Ground state of 5 logarithmic charges on the interval (0, 1) beside 2 fixed charges

5 classical unit charges move on the interval (0, 1), with the pair energy −ln|x − x′|. Each also has the energy U(x) = −5 ln|x| − 5 ln|x − 1|, from a charge 5 fixed at 0 and a charge 5 fixed at 1. Find the lowest energy E₀, and how close small clusters come to it from below.

Bounds are rounded outwards (lower ones down, upper ones up). Gaps come from the printed bounds.

With the order fixed, every term is convex, so the energy lies above its tangent plane and a stationary point is that sector's minimum. Following Stieltjes, let y = Π(x − x_i). The force on x_i from the other mobile charges is y″/(2y′), and must equal U′ = −5/x − 5/(x − 1). So (x² − x)y″ + (20x − 10)y′ vanishes at all 5 zeros of y, and is a multiple of y. The leading power fixes the factor as 120.

The operator acts as x ↦ 20x − 10, x² ↦ 42x² − 22x, x³ ↦ 66x³ − 36x², x⁴ ↦ 92x⁴ − 52x³, x⁵ ↦ 120x⁵ − 70x⁴. Matching powers from the top, each coefficient is the one before times −5/2, −26/27, −6/13, −11/50, −1/12, so y is proportional to the shifted Jacobi polynomial 540x⁵ − 1350x⁴ + 1300x³ − 600x² + 132x − 11, with zeros at 0.228, 0.363, 0.5, 0.637, 0.772.

The energy needs only symmetric functions. The discriminant Π(x_i − x_j)² is 2⁻⁸·3⁻¹⁸·5⁻⁵·11², while |y(0)| = 2⁻²·3⁻³·5⁻¹·11 and |y(1)| = 2⁻²·3⁻³·5⁻¹·11. So
E₀ = 24 ln 2 + 39 ln 3 + 12.5 ln 5 − 11 ln 11,
which lies between 53.222537 and 53.222538.

Cluster bounds, for comparison. Averaging over all subsets of m charges, E is 20/(m(m − 1)) times the mean energy of a subset in the weaker field tU, with t = (m − 1)/4. The same equation gives a subset's minimum. The last column is the gap per pair, relative to the unit coupling.
m | t | polynomial | best positions | minimum | factor | lower bound | gap
2 | 1/4 | 24x² − 24x + 5 | 0.296, 0.704 | 4.81742 | 10 | 48.174 | 50%
3 | 1/2 | 52x³ − 78x² + 36x − 5 | 0.26, 0.5, 0.74 | 15.29483 | 10/3 | 50.982 | 22%
4 | 3/4 | 1920x⁴ − 3840x³ + 2736x² − 816x + 85 | 0.241, 0.412, 0.588, 0.759 | 31.41762 | 5/3 | 52.362 | 8.6%